Proving Temple's hypothesis for ¹A₁, ³B₁ and ¹B₁ in He₂H₃⁵⁺ (square pyramid, R = 1.5 bohr)

Two electrons move in the continuum around fixed nuclei: H(1) is the apex of a square pyramid with every edge R, and He(1), H(2), He(2) and H(3) go round its base, where R = 1.5. In atomic units Ĥ = h₁ + h₂ + 1/r₁₂, with h = −∇²/2 − 1/r_H(1) − 2/r_He(1) − 1/r_H(2) − 2/r_He(2) − 1/r_H(3). Energies omit the nuclear repulsion, 2·1/1.5 + 6·2/1.5 + 1/2.1213 + 4/2.1213 ≈ 11.690. The point group is C2v, with H(1) at (0, 0, 0.91), He(1) at (1.06, 0, −0.15) and H(2) at (0, 1.06, −0.15) and the others placed by symmetry. In each of the sectors ¹A₁ (totally symmetric), ³B₁ (transforming like x) and ¹B₁, the levels are E₀ ≤ E₁ ≤ …, with each multiplet counted once. How much repulsion must a bound on E₁ keep for Temple's inequality to bound E₀?

Bounds are rounded outwards (lower ones and ρ down, upper ones up). Gaps and widths come from the printed numbers, and the gaps are rounded up.

For a normalized ψ of K symmetrized correlated Gaussians, λ = ⟨Ĥ⟩ is an upper bound and r = (Ĥ − λ)ψ is the residual. If λ < ρ ≤ E₁, then (Ĥ − E₀)(Ĥ − ρ) ≥ 0, which gives Temple's E₀ ≥ λ − ‖r‖²/(ρ − λ). Even with half its kinetic energy, h is certified to stay above −7.9. So with T the electrons' kinetic energy and any s > 0, Ĥ + c ≥ (T + s)/2 for c = 15.8 + s/2. Dividing the product by Ĥ + c discounts the residual's short wavelengths, and gives the weighted bound E₀ ≥ λ − μ(ρ + c)/(ρ − λ) for a certified μ ≥ 2⟨r|(T + s)⁻¹|r⟩. Both norms are rounded up far enough to cover the rounding of λ.

The states of h below −1.11 are counted by the eigenvalues above 1 of its Birman–Schwinger kernel. Expanding that in 1925 Sturmians, with a bound on the rest, shows that eigenvalue number 30 is at most 0.983, so there are only 29: 12×a₁ + 7×b₁ + 7×b₂ + 3×a₂. Gaussian orbitals |i⟩ approximate those, and 3×b₁ + 3×b₂ + 4×a₁ + a₂ more allow for correlation. Bounds on their residuals prove h ≥ Σ eᵢ|i⟩⟨i| − 1.11(1 − P), where P projects on all 40. These are the main ones used below, with their radius about the centre of charge, their mean inverse distance from each kind of centre (which shows where they sit) and their e:

orbital | √⟨r²⟩ | ⟨1/r_H(1)⟩ | ⟨1/r_He(1)⟩ | ⟨1/r_H(2)⟩ | e
1a₁ | 1.08 | 0.88 | 1.11 | 0.81 | −5.420
1b₁ | 1.27 | 0.68 | 1.36 | 0.67 | −4.743
2a₁ | 1.37 | 1.30 | 0.82 | 0.65 | −3.624
3a₁ | 1.5 | 0.62 | 0.86 | 0.84 | −3.197
2b₁ | 1.9 | 0.66 | 0.63 | 0.52 | −2.415
3b₁ | 2.6 | 0.42 | 0.56 | 0.43 | −2.140
6a₁ | 2.8 | 0.56 | 0.42 | 0.41 | −1.858

Without repulsion a configuration has its bare energy, the sum of its e. A state with an electron outside P is only known to lie above −5.420 − 1.11 = −6.530, a ceiling on every bound from these orbitals. Bazley's projection restores part of the repulsion: by Cauchy–Schwarz, 1/r₁₂ is at least the operator that is (Q r₁₂ Q)⁻¹ on a set Q of configurations and 0 elsewhere, so that replacement lowers every level. A bound is set either by an eigenvalue of the matrix inside Q or by something left outside. Q starts from the lowest two configurations. Each later step adds the lowest one outside if that holds the bound down, and otherwise the one that gains most at that step. The first few give a certificate: with their bare energies D on a diagonal and a rounded matrix M ≥ Q r₁₂ Q, completing squares in D + M⁻¹ − x leaves as many negative ones as there are eigenvalues below x. That is done with the exact M⁻¹ and shown rounded, without terms under 0.0005, and rounding M and x can leave it a little below the table's row for the same configurations. The conclusions use each table's last row, and not these short certificates. Each table also shows how far below λ the two bounds on E₀ fall with that ρ, rounded up.

¹A₁ has 16·17/2 (a₁⊗a₁) + 10·11/2 (b₁⊗b₁) + 10·11/2 (b₂⊗b₂) + 4·5/2 (a₂⊗a₂) = 256 configurations. With K = 256 (120 s), λ = −10.0051260, ‖r‖² = 0.0773, s = 2, c = 16.8 and μ = 6.56×10⁻⁶.

added to Q | its bare energy | ρ set by | ρ | ρ − λ | Temple gap | weighted gap
nothing |  | (1b₁)² | −9.486 | 0.5191260 | 0.149 | 0.0000925
(1a₁)² | −5.420 − 5.420 = −10.840 | (1b₁)² | −9.486 | 0.5191260 | 0.149 | 0.0000925
(1b₁)² | −4.743 − 4.743 = −9.486 | 1a₁ 2a₁ | −9.044 | 0.9611260 | 0.0805 | 0.0000530
1a₁ 2a₁ | −5.420 − 3.624 = −9.044 | Q's matrix | −8.788 | 1.2171260 | 0.0636 | 0.0000432
1b₁ 3b₁ | −4.743 − 2.140 = −6.883 | Q's matrix | −8.774 | 1.2311260 | 0.0628 | 0.0000428
(2a₁)² | −3.624 − 3.624 = −7.248 | Q's matrix | −8.766 | 1.2391260 | 0.0624 | 0.0000426
(3a₁)² | −3.197 − 3.197 = −6.394 | Q's matrix | −8.759 | 1.2461260 | 0.0621 | 0.0000424
all 256 |  | Q's matrix | −8.699 | 1.3061260 | 0.0592 | 0.0000407

Dropping the repulsion already gives ρ > λ. For the first three, with x = −8.788:

rows of M | rows of M⁻¹, to four decimals | diagonal of D + M⁻¹ − x
1.400  −0.411  0.055 | 0.7732  0.2023  0.0109 | −1.2788
−0.411  1.587  −0.291 | 0.2023  0.7064  0.1302 | 0.0084
0.055  −0.291  1.493 | 0.0109  0.1302  0.6948 | 0.4388

The quadratic form is about −1.279(v₁ − 0.158v₂ − 0.009v₃)² + 0.439(v₃ + 0.301v₂)² + 0.0007v₂². Outside Q nothing is below 1a₁ 3a₁ at −8.617, so E₁ ≥ −8.788.

³B₁ has 16·10 (a₁⊗b₁) + 10·4 (b₂⊗a₂) = 200 configurations. With K = 256 (120 s), λ = −9.5945468, ‖r‖² = 0.0692, s = 5, c = 18.3 and μ = 2.66×10⁻⁶.

added to Q | its bare energy | ρ set by | ρ | ρ − λ | Temple gap | weighted gap
nothing |  | 1b₁ 2a₁ | −8.367 | 1.2275468 | 0.0564 | 0.0000216
1a₁ 1b₁ | −5.420 − 4.743 = −10.163 | 1b₁ 2a₁ | −8.367 | 1.2275468 | 0.0564 | 0.0000216
1b₁ 2a₁ | −4.743 − 3.624 = −8.367 | 1b₁ 3a₁ | −7.940 | 1.6545468 | 0.0419 | 0.0000167
1b₁ 3a₁ | −4.743 − 3.197 = −7.940 | 1a₁ 2b₁ | −7.835 | 1.7595468 | 0.0394 | 0.0000159
1a₁ 2b₁ | −5.420 − 2.415 = −7.835 | Q's matrix | −7.827 | 1.7675468 | 0.0392 | 0.0000158
2a₁ 3b₁ | −3.624 − 2.140 = −5.764 | Q's matrix | −7.820 | 1.7745468 | 0.0390 | 0.0000158
1b₁ 6a₁ | −4.743 − 1.858 = −6.601 | Q's matrix | −7.815 | 1.7795468 | 0.0389 | 0.0000157
all 200 |  | Q's matrix | −7.781 | 1.8135468 | 0.0382 | 0.0000155

Dropping the repulsion already gives ρ > λ. For the first three, with x = −7.827:

rows of M | rows of M⁻¹, to four decimals | diagonal of D + M⁻¹ − x
1.927  −0.197  −0.294 | 0.5362  0.0525  0.0778 | −1.7998
−0.197  1.875  0.092 | 0.0525  0.5397  −0.0174 | −0.0003
−0.294  0.092  1.964 | 0.0778  −0.0174  0.5216 | 0.4086

The quadratic form is about −1.800(v₁ − 0.029v₂ − 0.043v₃)² + 0.412(v₃ − 0.037v₂)² + 0.0007v₂². Outside Q nothing is below 1a₁ 2b₁ at −7.835, so E₁ ≥ −7.835.

¹B₁ has 16·10 (a₁⊗b₁) + 10·4 (b₂⊗a₂) = 200 configurations. With K = 256 (110 s), λ = −9.0700803, ‖r‖² = 0.0836, s = 5, c = 18.3 and μ = 5.36×10⁻⁶.

added to Q | its bare energy | ρ set by | ρ | ρ − λ | Temple gap | weighted gap
nothing |  | 1b₁ 2a₁ | −8.367 | 0.7030803 | 0.119 | 0.0000758
1a₁ 1b₁ | −5.420 − 4.743 = −10.163 | 1b₁ 2a₁ | −8.367 | 0.7030803 | 0.119 | 0.0000758
1b₁ 2a₁ | −4.743 − 3.624 = −8.367 | 1b₁ 3a₁ | −7.940 | 1.1300803 | 0.0740 | 0.0000492
1b₁ 3a₁ | −4.743 − 3.197 = −7.940 | 1a₁ 2b₁ | −7.835 | 1.2350803 | 0.0677 | 0.0000455
1a₁ 2b₁ | −5.420 − 2.415 = −7.835 | Q's matrix | −7.744 | 1.3260803 | 0.0631 | 0.0000427
1b₁ 6a₁ | −4.743 − 1.858 = −6.601 | Q's matrix | −7.737 | 1.3330803 | 0.0628 | 0.0000425
2a₁ 3b₁ | −3.624 − 2.140 = −5.764 | Q's matrix | −7.733 | 1.3370803 | 0.0626 | 0.0000424
all 200 |  | Q's matrix | −7.695 | 1.3750803 | 0.0608 | 0.0000414

Dropping the repulsion already gives ρ > λ. For the first three, with x = −7.74:

rows of M | rows of M⁻¹, to four decimals | diagonal of D + M⁻¹ − x
1.106  −0.215  −0.220 | 0.9601  0.1401  0.1446 | −1.4629
−0.215  1.644  −0.165 | 0.1401  0.6350  0.0836 | 0.0080
−0.220  −0.165  1.621 | 0.1446  0.0836  0.6450 | 0.4450

The quadratic form is about −1.463(v₁ − 0.096v₂ − 0.099v₃)² + 0.459(v₃ + 0.212v₂)² + 0.0007v₂². Outside Q nothing is below 1a₁ 2b₁ at −7.835, so E₁ ≥ −7.835.

Below, E₀ is enclosed by λ and the smallest gap. Separate Ritz calculations bound E₁ from above. The width of E₀'s enclosure is given relative to the ionization energy (the ion's ground energy, from a separate trial function, less this level's upper bound: −5.418 + 10.005 = 4.587 for ¹A₁, −5.418 + 9.594 = 4.176 for ³B₁, −5.418 + 9.070 = 3.652 for ¹B₁).

sector | leading configurations of E₀ → E₁ (uncertified) | E₀ | width | E₁ | E₁ − E₀
¹A₁ | (1a₁)² (95%) → (1b₁)² (77%) | [−10.0051667, −10.0051260] | 0.00089% | [−8.699, −8.655] | [1.306, 1.351]
³B₁ | 1a₁ 1b₁ (over 99%) → 1b₁ 2a₁ (98%) | [−9.5945623, −9.5945468] | 0.00037% | [−7.781, −7.766] | [1.813, 1.829]
¹B₁ | 1a₁ 1b₁ (95%) → 1b₁ 2a₁ (78%) | [−9.0701217, −9.0700803] | 0.0011% | [−7.695, −7.670] | [1.375, 1.401]

The second Ritz value of ψ's Gaussians, −7.742 in ³B₁ and −7.570 in ¹B₁, is above E₁ and would be a false ρ. The lowest triplet is ³B₁, as the same methods give ³B₂ ≥ −8.534, ³A₁ ≥ −8.425 and ³A₂ ≥ −7.853.